Onsager's bound for 63 ions in a round harmonic trap

63 classical point ions move in three dimensions: 8 of kind A (charge q = 2, stiffness s = 1), 40 of kind B (charge q = 1, stiffness s = 4), 12 of kind C (charge q = 1, stiffness s = 6) and 3 of kind D (charge q = 1, stiffness s = 8). A pair at distance r has the energy qq′/r, and the trap gives each particle qsρ²/2, where ρ is its distance from the centre. A charge 4 of the same sign is fixed at the centre. Enclose the lowest energy E₀.

Bounds are rounded outwards (lower ones down, upper ones up). Percentage gaps come from the printed bounds.

Onsager's idea is to smear each charge over a ball of radius a. By Newton's theorem that can only lower the repulsions, and it adds the self-energy 3q²/(5a). The result is a charged fluid, whose energy is convex in its density, so it can't lie below the fluid's equilibrium.

The fluid. A layer that encloses the charge y balances at ρ³ = y/s, and adds (3/2)(sy²)^(1/3) per unit charge, whose integral is 0.9(sy⁵)^(1/3). Stiffer kinds lie inside, with empty gaps between them.
kind | y | ρ | energy
D | 4 to 7 | 0.794 to 0.956 | 27.96
C | 7 to 19 | 1.053 to 1.468 | 179.36
B | 19 to 59 | 1.681 to 2.452 | 1084.19
A | 59 to 75 | 3.893 to 4.217 | 395.70
The total is 1687.21.

Smearing also raises a particle's trap energy by (3/10)qsa². The two costs are least at a³ = q/s, when the ball has the fluid's density, and then total 0.9q²/a. The table uses the unrounded a.
kind | a | cost each | cost in all
A | 1.2599 | 2.85732 | 22.86
B | 0.63 | 1.42866 | 57.15
C | 0.5503 | 1.63541 | 19.62
D | 0.5 | 1.8 | 5.40
Subtracting 105.03 gives E₀ ≥ 1582.1.

The best of 300 numerical descents gives 1582.1 ≤ E₀ ≤ 1597.7. Its particles lie at these ρ:
kind | fluid | crystal | 2a | median distance to the nearest particle of any kind
A | 3.89–4.22 | 8 at 3.99 | 2.52 | 2.10
B | 1.68–2.45 | 40 at 2.02–2.13 | 1.26 | 1.10
C | 1.05–1.47 | 12 at 1.19–1.20 | 1.10 | 1.00
D | 0.79–0.96 | 3 at 0.97–0.98 | 1.00 | 1.03

Overlapping balls account for 0.2% of the gap (uncertified, from unrounded values): 76 BB pairs within 1.26, the closest at 1.09 (0.1%); 35 BC pairs within 1.18, the closest at 0.98 (0.1%); 3 BD pairs within 1.13, the closest at 1.10 (under 0.1%); 16 CC pairs within 1.10, the closest at 0.99 (under 0.1%) and 4 CD pairs within 1.05, the closest at 1.03 (under 0.1%). The rest is the smeared crystal's energy above the fluid's. Relative to the correlation energy, 89.51, by which the crystal undercuts the 1687.21 of the fluid, the gap is 17%. Other shapes, each at its best size, do no better:
smearing | lower bound | gap
hollow spheres | 1576.9 | 23%
Gaussian clouds | 1578.6 | 21%
balls of one radius, 0.684 | 1572.7 | 28%

By the virial theorem the trap holds a third of E₀, so in any ground state its energy is between 527.3 and 532.6.